Partition function of an Ising spin glass on the complete graph of 7 sites

Spins σ = ±1 on sites a to g have H = −ΣJσσ′ over 21 bonds.
J = 1: ac, af, cf, cg, de, eg
J = −1: be, ef
J = 2: ab, ae, bd, bg
J = −2: ad, ag, bc, bf, cd, ce, df, dg, fg
Bound ln Z at kT = 5.

Bounds are rounded outwards (lower ones down, upper ones up), and the gaps between them come from the printed numbers.

As a trial state, keep only the tree ad, bf, bg, cd, ce, df. Correlations multiply along it, with t₁ = tanh(1/5) = 0.1974 and t₂ = tanh(2/5) = 0.3799, so the other bonds' J⟨σσ⟩ are: ab via df, −2t₂³; ac via d, t₂²; ae via dc, −2t₂³; af via d, t₂²; ag via dfb, 2t₂⁴; bc via fd, 2t₂³; bd via f, 2t₂²; be via fdc, −t₂⁴; cf via d, t₂²; cg via dfb, −t₂⁴; de via c, t₂²; dg via fb, −2t₂³; ef via cd, t₂³; eg via cdfb, t₂⁵; fg via b, 2t₂². Gibbs–Bogoliubov adds (8t₂² − 3t₂³ + t₂⁵)/T to 7 ln 2 + 6 ln cosh(2/5), so ln Z ≥ 5.519. Retuning the tree's correlations gives 5.657, with df moving most, to −0.70.

If a random tree contains each bond with probability ρ, then H is the mean of tree models with couplings J/ρ, and convexity bounds ln Z from above. With the four trees
ab, bc, bd, df, dg, ef
ac, bd, ce, dg, eg, fg
af, ag, be, cd, cf, de
ad, ae, bf, bg, cg, df
equally likely, ln Z ≤ 7 ln 2 + (5/2) ln cosh(8/5) + (7/2) ln cosh(4/5) ≤ 8.237. Weighting all spanning trees by Π|J| makes ρ = |J| times the effective resistance: it runs from about 0.19 on ac to about 0.39 on ce. The unrounded values give 8.096.

Any n sites can hold Σρ ≤ n − 1, and within that limit the best ρ evens out |J|/ρ. The densest part is the whole graph, with Σ|J| = 34 for six tree bonds. So ln Z ≤ 7 ln 2 + 6 ln cosh(17/15) ≤ 8.085, whatever the signs.

Splitting Z by the relative signs of some spins merges them into one, which feels the sum of their fields. Each line bounds one branch's ln Z with its own best ρ, after any constant ΣJσσ′/T among the merged spins.
b = d: field −4c − 4f; 2/5 + 6 ln 2 + 2 ln cosh(9/10) + 3 ln cosh(13/15) ≤ 6.2873
b = −d: field 4a − 2e + 4g; −2/5 + 6 ln 2 + 3 ln cosh(1) + 2 ln cosh(9/10) ≤ 5.7799
b = d = g: field −2a − 3c + e − 6f; 2/5 + 5 ln 2 + ln cosh(6/5) + 3 ln cosh(14/15) ≤ 5.6114
b = d = −g: field 2a − 5c − e − 2f; 2/5 + 5 ln 2 + ln cosh(1) + 3 ln cosh(13/15) ≤ 5.3083
b = −d = g: field 2a + c − e − 2f; 2/5 + 5 ln 2 + 4 ln cosh(7/10) ≤ 4.7749
b = −d = −g: field 6a − c − 3e + 2f; −6/5 + 5 ln 2 + ln cosh(6/5) + ln cosh(1) + 2 ln cosh(9/10) ≤ 4.0129
b = d = g = e: field −5c − 7f; 3/5 + 4 ln 2 + ln cosh(7/5) + ln cosh(6/5) + ln cosh(2/5) ≤ 4.81012
b = d = g = −e: field −4a − c − 5f; 1/5 + 4 ln 2 + 2 ln cosh(1) + ln cosh(3/5) ≤ 4.01029
b = d = −g = e: field 4a − 7c − 3f; 1/5 + 4 ln 2 + ln cosh(7/5) + 2 ln cosh(1) ≤ 4.60604
b = d = −g = −e: field −3c − f; 3/5 + 4 ln 2 + ln cosh(3/5) + 2 ln cosh(2/5) ≤ 3.69864
b = −d = g = e: field 4a − c − 3f; 1/5 + 4 ln 2 + 2 ln cosh(4/5) + ln cosh(3/5) ≤ 3.72424
b = −d = g = −e: field 3c − f; 3/5 + 4 ln 2 + ln cosh(3/5) + 2 ln cosh(2/5) ≤ 3.69864
b = −d = −g = e: field 8a − 3c + f; −9/5 + 4 ln 2 + ln cosh(8/5) + ln cosh(4/5) + ln cosh(3/5) ≤ 2.38029
b = −d = −g = −e: field 4a + c + 3f; −3/5 + 4 ln 2 + 2 ln cosh(4/5) + ln cosh(3/5) ≤ 2.92424
The table sums Z over the branches, giving each its own retuned tree for the lower bound. The spins are picked greedily for the upper bound, in an untimed search. Gaps are relative to ln Z − 7 ln 2, which by enumeration is 1.053.
spins merged | ln Z ≥ | ln Z ≤ | gap | time
bd | 5.804 | 6.759 | 91% | 0.07 s
bdg | 5.839 | 6.476 | 60% | 0.1 s
bdge | 5.888 | 6.063 | 17% | 0.1 s

Of 35 rings of 3 bonds, 21 are frustrated; of 105 rings of 4 bonds, 44 are frustrated. Enumeration gives the levels −18 (×2), −14 (×6), −10 (×4), −8 (×10), … and ln Z = 5.905. Bethe's choice ρ = 1 gives 6.024. At other temperatures, without branching, ln Z is bounded as follows.
T | tree ≥ | exact | reweighted ≤
20 | 4.88 | 4.92 | 5.09
10 | 5.01 | 5.13 | 5.77
5/2 | 8.38 | 8.51 | 14.36
5/4 | 15.16 | 15.21 | 27.90